Sharing out the kinetic energy in H₁₀⁹⁺ as a twisted pentagonal prism

Nuclei 1–5 (charge 1) are at height z = 0.8, 1.7 from the z axis, at azimuths 9°, 81°, …, 297°; nuclei 6–10 (charge 1) are at height z = −0.8, 1.7 from the z axis, at azimuths −9°, 63°, …, 279°. They are held fixed. An electron in ℝ³, at distances r₁, …, r₁₀ from them, has H = −½Δ − 1/r₁ − … − 1/r₁₀ in atomic units. How well do fragments of fewer than 10 nuclei bound its ground energy E from below?

Bounds are rounded outwards (lower ones down, upper ones up), and distances before "or more" down. Gaps, and the percentages of them closed, come from the printed bounds.

The point group D₅ makes all 10 sites equivalent. The distances are
site | to 1–10
1 | 1.69, 1.998 (×2), 2.22, 2.89, 3.23 (×2), 3.43, 3.72

If H is an average of Hamiltonians with charges on fewer sites, E is at least the average of their ground energies, since H's ground state is a trial state for each of these fragments. If each fragment's weight is shared among its images under D₅, it's enough to match the total charge 10 on {1–10}. Single atoms do best with charge 10 each, which gives E ≥ −50. For more sites, a search with linear programs picks weights, and charges in steps of 0.5. Beyond pairs it skips some sets of sites, favouring the most spread out. Pairs are certified in spheroidal coordinates, larger fragments by Birman–Schwinger.

With nearest-neighbour pairs:
−½Δ − 5/r₁ − 5/r₆ (sites 1.69 apart) ≥ −15.52, weight 1
Its images average to H, so E ≥ −15.52.

With all pairs:
−½Δ − 5/r₁ − 5/r₉ (sites 3.72 apart) ≥ −13.85, weight 1
Its images average to H, so E ≥ −13.85.

With triples:
−½Δ − 3/r₁ − 3/r₃ − 3/r₁₀ (sites 3.23, 2.89, 3.43 apart) ≥ −6.62, weight 1/3
−½Δ − 3.5/r₁ − 3.5/r₃ − 3.5/r₁₀ ≥ −8.67, weight 2/3
The charges add up: (1/3)(9) + (2/3)(10.5) = 10 on {1–10}. So E ≥ −(1/3)(6.62) − (2/3)(8.67) ≥ −7.99.

With quadruples:
−½Δ − 2.5/r₁ − 2.5/r₃ − 2.5/r₇ − 2.5/r₉ (sites 3.23, 2.22, 3.72, 2.89, 2.22, 3.23 apart) ≥ −6.09, weight 1
Its images average to H, so E ≥ −6.09.

With quintuples:
−½Δ − 2/r₁ − 2/r₂ − 2/r₄ − 2/r₈ − 2/r₁₀ (sites 1.998 or more apart) ≥ −5.37, weight 1
Its images average to H, so E ≥ −5.37.

With sextuples:
−½Δ − 1.5/r₁ − 1.5/r₂ − 1.5/r₄ − 1.5/r₆ − 1.5/r₈ − 1.5/r₉ (sites 1.68 or more apart) ≥ −4.50, weight 1/2
−½Δ − 2/r₁ − 1.5/r₂ − 2/r₄ − 1.5/r₇ − 2/r₈ − 2/r₁₀ (sites 1.68 or more apart) ≥ −5.75, weight 1/2
The charges add up: (1/2)(9) + (1/2)(11) = 10 on {1–10}. So E ≥ −(1/2)(4.50) − (1/2)(5.75) ≥ −5.13.

All 10 nuclei together, with 15 Sturmian shells each, give −4.7630 ≤ E ≤ −4.7599 in 6.5 s. Gaps are measured from −4.7599.
fragments | site sets tried | lower | gap/(−E) | previous gap closed | added time
atoms | 1 | −50 | 950% | – | –
nearest-neighbour pairs | 1 | −15.52 | 226% | 76% | 0.1 s
all pairs | 7 | −13.85 | 191% | 16% | 0.7 s
triples | 4 | −7.99 | 68% | 64% | 10 s
quadruples | 4 | −6.09 | 28% | 59% | 17 s
quintuples | 4 | −5.37 | 13% | 54% | 16 s
sextuples | 4 | −5.13 | 7.8% | 39% | 31 s

By weight, the chosen pairs are 3.72 apart, against 2.71 over all 45 pairs. Searching again without one pair and its equivalents takes −13.85 to −13.97 for {1,9}. The pair bound lets each fragment choose its own state, with these uncertified moments:
state | ⟨−½Δ⟩ | ⟨1/r⟩ at 1–10
{1,9}, charges 5, 5 | 12.5 | 2.63
all 10 | 0.55 | 0.531
On average they pay 12.5 of kinetic energy for 26.4 of attraction, where the real state pays 0.55 for 5.3.

The nuclei repel by at least 17.84, so the −15.52 from nearest-neighbour pairs, unlike the atoms' bound, puts this geometry above −0.5, the energy of hydrogen and 9 distant bare nuclei.